Handy–Bessis bounds for the well x⁴ + 0.5x³

A particle on the whole line has H = p² + V, with V = x⁴ + 0.5x³ and ħ = 2m = 1. Bound the lowest level, E₀.

Bounds, including derived ones, are rounded outwards (lower ones down, upper ones up). Widths come from the printed numbers.

The lowest state has no node, so μₜ = ∫xᵗψ dx are the moments of a positive measure. For a test function h, (H − E)h = R with
  R = −h″ + (x⁴ + 0.5x³ − E)h.
At E = E₀, ∫Rψ dx = 0. Taking h = xᵗ gives
  μₜ₊₄ + 0.5μₜ₊₃ − Eμₜ − t(t − 1)μₜ₋₂ = 0
With μ₀ = 1, in terms of E, μ₁, μ₂ and μ₃,
  μ₄ = E − 0.5μ₃
  μ₅ = −0.5E + Eμ₁ + 0.25μ₃
  μ₆ = 2 + 0.25E − 0.5Eμ₁ + Eμ₂ − 0.125μ₃
  μ₇ = (−16 − 2E + 96μ₁ + 4Eμ₁ − 8Eμ₂ + μ₃ + 16Eμ₃)/16

Their Hankel matrix must be positive. For instance,
  μ₂μ₄ − μ₃² = Eμ₂ − 0.5μ₂μ₃ − μ₃² ≥ 0
  μ₄μ₆ − μ₅² = 2E + 0.5E²μ₁ + E²μ₂ − μ₃ − E²μ₁² − 0.25Eμ₁μ₃ − 0.5Eμ₂μ₃ ≥ 0
Where that fails, some h has R > 0, which the integral above forbids at E₀. At E = 0.8,
  h = x⁴ + 0.5x³ − 7x² − 2x + 15.7
  h″ = 12x² + 3x − 14
  R = x⁸ + x⁷ − 6.75x⁶ − 5.5x⁵ + 13.9x⁴ + 7.45x³ − 6.4x² − 1.4x + 1.44
R is positive, with minimum 0.17 at x ≈ −0.693. As h > 0 too, the local energy E + R/h exceeds E, and E₀ > 0.8 (Barta).
At E = 1.2,
  h = x⁶ + x⁵ − 15x⁴ − 9x³ + 80x² + 20x − 136
  h″ = 30x⁴ + 20x³ − 180x² − 54x + 160
  R = x¹⁰ + 1.5x⁹ − 14.5x⁸ − 16.5x⁷ + 74.3x⁶ + 58.8x⁵ − 138x⁴ − 77.2x³ + 84x² + 30x + 3.2
R is positive, with minimum 0.77 at x ≈ −0.158. Here h changes sign at x ≈ −1.84 and 1.74. Kept only where h < 0, so that hR < 0, the test function is a trial state of energy below E, so E₀ < 1.2.
The table has the best bounds found as more moments are used, each with an exactly checked h. Diagonalization guides the search for E. The interval's width is relative to the first excitation energy, E₁ − E₀ ≈ 2.69.

moments up to | matrix size | E₀ | width | seconds
x⁴ | 3 | ≥ −0.1 | — | 0.01
x⁶ | 4 | ≥ −0.1 | — | 0.01
x⁸ | 5 | ≥ 0.87 | — | 0.01
x¹⁰ | 6 | [0.87, 1.16] | 0.11 | 0.02
x¹² | 7 | [0.88, 1.13] | 0.093 | 0.03
x¹⁴ | 8 | [0.993, 1.13] | 0.051 | 0.04
x¹⁶ | 9 | [0.993, 1.032] | 0.014 | 0.03
x²⁰ | 11 | [1.0238, 1.0273] | 0.0013 | 0.05
x²⁴ | 13 | [1.02520, 1.0260] | 3.0×10⁻⁴ | 0.06
x²⁸ | 15 | [1.025330, 1.025368] | 1.4×10⁻⁵ | 0.09
x³² | 17 | [1.025339, 1.0253518] | 4.8×10⁻⁶ | 0.1
x⁴⁰ | 21 | [1.02534894, 1.02534911] | 6.3×10⁻⁸ | 0.2

Any positive factor may multiply both the measure and the test function, which changes the recursion. With moments up to x¹⁰, and factors scaled to the diagonalized state's size:

factor | E₀ | width
exp(−0.3x²) | [0.95, 1.25] | 0.11
exp(−0.7x²) | [0.986, 1.049] | 0.023
exp(−2x²) | [−13.1, 1.42] | 5.4

With the factor exp(−0.7x²),
  R = −h″ + 2.8xh′ + (x⁴ + 0.5x³ − 1.96x² + 1.4 − E)h
  μₜ₊₄ + 0.5μₜ₊₃ − 1.96μₜ₊₂ + [1.4(2t + 1) − E]μₜ − t(t − 1)μₜ₋₂ = 0
At E = 0.97,
  h = x⁶ + 2x⁵ − 10x⁴ − 10x³ + 26x² − 16x + 122.5
  h′ = 6x⁵ + 10x⁴ − 40x³ − 30x² + 52x − 16
  h″ = 30x⁴ + 40x³ − 120x² − 60x + 52
  R = x¹⁰ + 2.5x⁹ − 10.96x⁸ − 18.92x⁷ + 57.83x⁶ + 45.46x⁵ − 82.76x⁴ − 35.69x³ + 36.68x² + 8.32x + 0.675
R is positive, with minimum 0.24 at x ≈ −0.103. Also h > 0, so E₀ > 0.97.
At E = 1.06,
  h = x⁶ − 20x⁵ + 140x⁴ + 120x³ − 290x² + 220x − 1630
  h′ = 6x⁵ − 100x⁴ + 560x³ + 360x² − 580x + 220
  h″ = 30x⁴ − 400x³ + 1680x² + 720x − 580
  R = x¹⁰ − 19.5x⁹ + 128.04x⁸ + 229.2x⁷ − 487.26x⁶ − 447x⁵ + 634x⁴ + 202.6x³ − 207.8x² − 29.2x + 25.8
R is positive, with minimum 3.7 at x ≈ 0.431. Here h changes sign at x ≈ −2.26 and 1.92, so E₀ < 1.06.

moments up to | E₀ with this factor | width | seconds
x⁴ | ≥ −0.3 | — | 0.009
x⁶ | [0.77, 1.8] | 0.38 | 0.01
x⁸ | [0.79, 1.10] | 0.12 | 0.02
x¹⁰ | [0.986, 1.049] | 0.023 | 0.02
x¹² | [1.018, 1.049] | 0.012 | 0.02
x¹⁴ | [1.0209, 1.0272] | 0.0023 | 0.03
x¹⁶ | [1.0243, 1.0259] | 5.9×10⁻⁴ | 0.03
x²⁰ | [1.02528, 1.025388] | 4.0×10⁻⁵ | 0.05
x²⁴ | [1.0253461, 1.025358] | 4.4×10⁻⁶ | 0.06
x²⁸ | [1.02534861, 1.02534919] | 2.2×10⁻⁷ | 0.1

Together, these bounds put E₀ in [1.02534894, 1.02534911]. E₀ is concave in the coefficient of x⁴ in V, with slope ⟨x⁴⟩. The same method gives E₀ ≥ 0.9832264 at 0.9 and E₀ ≥ 1.0638987 at 1.1. The chords to E₀ ≤ 1.02534911 at 1 put ⟨x⁴⟩ in [0.385, 0.422], and diagonalization gives 0.402.

Perturbation theory about the oscillator 1.96x², whose lowest state is exp(−0.7x²), multiplies that state by 1 + h₁ + h₂ + …, with
  h₁ = (−750x + 933x² − 350x³ − 525x⁴)/5880
  h₂ = (5760000x + 19634265x² − 577500x³ + 11193798x⁴ + 5350800x⁵ − 2325050x⁶ + 2572500x⁷ + 1929375x⁸)/484041600
Its partial sums, of the terms as rounded, compare with the best bounds on E₀ as follows.

order | energy term | sum | (sum − nearer bound)/(E₁ − E₀)
0 and 1 | 1061/980 ≈ 1.0827 | 1.0827 | 0.021
2 | ≈ −0.0811 | 1.0016 | −0.0088
3 | ≈ 0.0749 | 1.0765 | 0.019
4 | ≈ −0.1697 | 0.9068 | −0.044
5 | ≈ 0.4641 | 1.3709 | 0.13
6 | ≈ −1.5456 | −0.1747 | −0.45

Let E* be the lowest level for V = x⁴ + 0.25x³. With test functions exp(−0.7x²) h,
  R = −h″ + 2.8xh′ + (x⁴ + 0.25x³ − 1.96x² + 1.4 − E)h
  μₜ₊₄ + 0.25μₜ₊₃ − 1.96μₜ₊₂ + [1.4(2t + 1) − E]μₜ − t(t − 1)μₜ₋₂ = 0
  μ₄ = −1.4 + E + 1.96μ₂ − 0.25μ₃
  μ₅ = (140 − 100E − 1680μ₁ + 400Eμ₁ − 196μ₂ + 809μ₃)/400
  μ₆ = (−33260 + 80900E + 42000μ₁ − 10000Eμ₁ − 121436μ₂ + 40000Eμ₂ − 39825μ₃)/40000
At E = 1,
  h = x⁶ + x⁵ − 10x⁴ − 4x³ + 20x² − 6x + 101
  h′ = 6x⁵ + 5x⁴ − 40x³ − 12x² + 40x − 6
  h″ = 30x⁴ + 20x³ − 120x² − 24x + 40
  R = x¹⁰ + 1.25x⁹ − 11.71x⁸ − 8.46x⁷ + 55.8x⁶ + 21.24x⁵ − 85.7x⁴ − 18.19x³ + 42.04x² + 4.8x + 0.4
R is positive, with minimum 0.27 at x ≈ −0.0558. Also h > 0, so E* > 1.
At E = 1.1,
  h = x⁴ + 0.3x³ − 1.7x² + 0.7x − 11
  h′ = 4x³ + 0.9x² − 3.4x + 0.7
  h″ = 12x² + 1.8x − 3.4
  R = x⁸ + 0.55x⁷ − 3.585x⁶ − 0.313x⁵ + 4.007x⁴ − 1.512x³ − 0.47x² + 0.37x + 0.1
R is positive, with minimum 0.016 at x ≈ −0.270. Here h changes sign at x ≈ −2.22 and 1.93, so E* < 1.1.
Moments up to x²⁸ put E* in [1.05181154, 1.05181204], and E* − E₀ in [0.02646243, 0.02646310].